Twelve bosons on Haldane's sphere at 2l = 6 with softened Coulomb repulsion

N = 12 bosons share the 7 orbitals of one Landau level on a sphere, a finite shell with l = 3. That is the value 2l = (2/3) N − 2 of the Read–Rezayi ν = 3/2 state. With n_m the number of pairs of angular momentum 2l − m (m even), and Haldane's pseudopotentials V_m as coefficients,
H = 0.5989 n₀ + 0.3778 n₂ + 0.3157 n₄ + 0.2966 n₆.
These are the rounded values for 1/√(r² + 1) (in units of e²/εℓ) in the n = 0 Landau level, with r the chord in magnetic lengths ℓ and radius √3. There is no neutralizing background. Bound the ground-state energy E.

Bounds are rounded outwards (lower ones down, upper ones up), and the certificate's constant down. Gaps come from the printed numbers, and the shares of the excess are rounded to sum to 100%.

The 4 numbers n_m ≥ 0 sum to 66. Spread evenly over the pair states they give 30.79, the mean energy of all 18,564 states. The occupations 3006003 of the L_z orbitals give E ≤ 28.26. An unrestricted condensate (50 ms) gives E ≤ 28.72. The best vector in 676 occupation states (20 ms) gives E ≤ 27.42. Gaps to the best upper bound are given as shares of the 3.37 gained below that mean.

Minimizing ⟨H⟩ over mean n_m, under conditions that every state obeys, bounds E from below. The rank-k density multipole has the square G_k = 12 + 2 Σ R_k(m) n_m ≥ 0, where the 6j symbol in R_k(m) = 7(−1)^m{3 3 6−m; 3 3 k} makes it a polynomial in x = (6 − m)(7 − m)/24 − 1: R₁ = x, R₂ = (24 x² + x − 8)/15.
With G₁ alone, the minimum 26.14 has n₀ = 60/11 and n₂ = 666/11, where R₁ ≈ 0.750, −0.167 and G₁ = 0. Dually, with rounded multipliers, every V_m ≥ 0.4180 + 0.2412 R₁, and Σ R_k n_m ≥ −6, so E ≥ 66·0.4180 − 6·0.2412 ≥ 26.14.
With G₁ and G₂ alone, the minimum 27.27 has n₀ ≈ 14.03, n₂ = 468/11 and n₆ = 66/7, where R₂ ≈ 0.417, −0.500, 1.000 and G₁ = G₂ = 0. Dually, again with rounded multipliers, every V_m ≥ 0.4351 + 0.1899 R₁ + 0.0513 R₂, so E ≥ 66·0.4351 − 6·0.2412 ≥ 27.26.
Each row gives the bound, and the multipole that its minimum violates most, both from unrounded n_m.
conditions | E ≥ | gap | worst multipole | time
G_k, k ≤ 1 | 26.14 | 38% | G₂ = −44 | <1 ms
G_k, k ≤ 2 | 27.27 | 4.5% | all ≥ 0 | <1 ms
Onsager's choice, subtracting the potential's own multipole expansion, gives 27.11 (gap 9.2%).

A rounded certificate for the full linear program subtracts
0.0949 G₁ + 0.0257 G₂
from H, leaving the constant −1.4472 and pair energies ≥ 0.4350. So E ≥ 66·0.4350 − 1.4472 ≥ 27.26. The best trial state's excess of 0.16 over that sits, by unrounded values, in G₂ (69%), n₄ (26%) and n₂ (4%), with the other 1% in smaller terms. The unrounded certificate, which isn't printed, proves the stronger 27.27.

In all, 27.27 ≤ E ≤ 27.42, with the lower bound from the unrounded certificate.

The mean n_m at each optimum, and the structure factor from all the unrounded n_m (uncertified):
m | x | spread evenly | linear program | best trial
0 | 0.75 | 30.64 | 14.03 | 15.34
2 | −0.17 | 21.21 | 42.55 | 38.06
4 | −0.75 | 11.79 | 0 | 5.78
6 | −1.00 | 2.36 | 9.43 | 6.82
G_k/12 for k = 1, …, 6, linear program: 0, 0, 1.00, 6.15, 1.27, 2.90.
Best trial: 0.00, 0.34, 1.51, 4.88, 1.92, 2.83.

Adding ⟨H⟩ ≤ 27.42 and extremizing each quantity proves that every ground state has 14.02 ≤ ⟨n₀⟩ ≤ 15.82, 33.91 ≤ ⟨n₂⟩ ≤ 42.55, 30.39 ≤ ⟨G₄⟩ ≤ 74.09 and G₁ ≤ 1.58. As L(L + 1) = 12 G₁, its angular momentum is L ≤ 3, out of a possible 36.